Six particles with a power-law potential in one dimension: the lowest level of each permutation symmetry

Six particles of equal mass move in the one-dimensional continuum at zero total momentum, with H = Σpᵢ²/2m + Σv(rᵢⱼ) over 15 pairs and v(r) = r⁴. Units are ħ = m = 1. Functions of their positions are sorted by Young diagrams, from the symmetric [6] to the antisymmetric [1,1,1,1,1,1]. Bound the bottom E of the spectrum for each diagram. Which orderings follow?

Bounds and ranges are rounded outwards (lower ends down, upper ends up); error margins can move even an exact value by one in its last digit. Gaps come from the printed numbers.

Pairs. At zero total momentum H is the sum over pairs of ap² + v with a = 2/6 (Hall–Post), so an even pair is above that operator's lowest even level, and an odd pair above its lowest odd one. These are at least 0.509 and 1.826. On average, even pairs outnumber odd ones by the diagram's content, Σ(column − row).
Stars. H is also half the sum, over each choice of a central particle, of the others moving independently around it in ap² + v with a = 1/5 (Lévy-Leblond). They must fill its levels as if each column of the diagram were one kind of fermion. Let Fₙ be the sum of the lowest n, and F′ₙ the same for particles that must vanish at the centre, which see each odd level twice. A column of length n then contributes [(6 − n)Fₙ + nF′ₙ₋₁]/2. The lowest states are at or above 0.362, 1.299, 2.549, 3.982, 5.561 and 7.263.
diagram | content | even, odd pairs | pairs: E ≥ | star sum | stars: E ≥
[6] | 15 | 15, 0 | 7.63 | 15 F₁ | 5.43
[5,1] | 9 | 12, 3 | 11.58 | 2 F₂ + F′₁ + 10 F₁ | 8.24
[4,2] | 5 | 10, 5 | 14.22 | 4 F₂ + 2 F′₁ + 5 F₁ | 11.05
[4,1,1] | 3 | 9, 6 | 15.53 | 1.5 F₃ + 1.5 F′₂ + 7.5 F₁ | 12.92
[3,3] | 3 | 9, 6 | 15.53 | 6 F₂ + 3 F′₁ | 13.86
[3,2,1] | 0 | 7.5, 7.5 | 17.51 | 1.5 F₃ + 1.5 F′₂ + 2 F₂ + F′₁ + 2.5 F₁ | 15.73
[3,1,1,1] | −3 | 6, 9 | 19.48 | F₄ + 2 F′₃ + 5 F₁ | 23.16
[2,2,2] | −3 | 6, 9 | 19.48 | 3 F₃ + 3 F′₂ | 20.42
[2,2,1,1] | −5 | 5, 10 | 20.80 | F₄ + 2 F′₃ + 2 F₂ + F′₁ | 25.97
[2,1,1,1,1] | −9 | 3, 12 | 23.43 | 0.5 F₅ + 2.5 F′₄ + 2.5 F₁ | 34.18
[1,1,1,1,1,1] | −15 | 0, 15 | 27.39 | 3 F′₅ | 53.47
Stars beat pairs for [3,1,1,1], [2,2,2], [2,2,1,1], [2,1,1,1,1] and [1,1,1,1,1,1].

Upper bounds come from one determinant for each column, a product that has exactly that symmetry because the columns fill nested sets of oscillator orbitals, the lowest being exp(−r²/2s). With Q quanta, their internal kinetic energy is (Q + 2.5)/2s, and their potential energy is a sum of Talmi integrals Iₖ, the means of v in the densities r²ᵏ exp(−r²/2s). As v is convex in r², any tangent α + λr² lies below it, and that solvable problem bounds E from the same side (envelope theory). The gap to the best lower bound is relative to the trial state's kinetic energy.
diagram | Q | ⟨V⟩ | s | E ≤ | envelope: E ≥ | gap
[6] | 0 | 15I₀ | 0.24 | 7.81 | 5.40 | 3.5%
[5,1] | 1 | 12I₀ + 3I₁ | 0.221 | 11.88 | 8.47 | 3.8%
[4,2] | 2 | (39/4)I₀ + (9/2)I₁ + (3/4)I₂ | 0.209 | 16.14 | 11.84 | 18%
[4,1,1] | 3 | (69/8)I₀ + (45/8)I₁ − (9/8)I₂ + (15/8)I₃ | 0.194 | 21.29 | 15.47 | 41%
[3,3] | 3 | (33/4)I₀ + (9/2)I₁ + (9/4)I₂ | 0.2 | 20.60 | 15.47 | 37%
[3,2,1] | 4 | (111/16)I₀ + (111/16)I₁ − (27/16)I₂ + (45/16)I₃ | 0.188 | 25.88 | 19.33 | 38%
[3,1,1,1] | 6 | (43/8)I₀ + (595/64)I₁ − (141/16)I₂ + (485/32)I₃ − (175/16)I₄ + (315/64)I₅ | 0.171 | 37.23 | 27.65 | 39%
[2,2,2] | 6 | (321/64)I₀ + (129/16)I₁ − (81/32)I₂ + (45/16)I₃ + (105/64)I₄ | 0.176 | 36.14 | 27.65 | 35%
[2,2,1,1] | 7 | (135/32)I₀ + (651/64)I₁ − 9I₂ + (465/32)I₃ − (315/32)I₄ + (315/64)I₅ | 0.169 | 42.25 | 32.07 | 36%
[2,1,1,1,1] | 10 | a sum up to I₇ | 0.154 | 60.87 | 46.24 | 36%
[1,1,1,1,1,1] | 15 | a sum up to I₉ | 0.141 | 93.37 | 72.42 | 34%

What follows. The bounds order 47 of the 55 pairs of diagrams, through chains of these steps: [6] is below [5,1]; [5,1] is below [4,2], [4,1,1] and [3,3]; [4,2] is below [3,2,1]; [4,1,1], [3,3] and [3,2,1] are below [3,1,1,1], [2,2,2] and [2,2,1,1]; [3,1,1,1], [2,2,2] and [2,2,1,1] are below [2,1,1,1,1]; [2,1,1,1,1] is below [1,1,1,1,1,1]. The step from [6] to [5,1] costs between 3.77 and 4.25.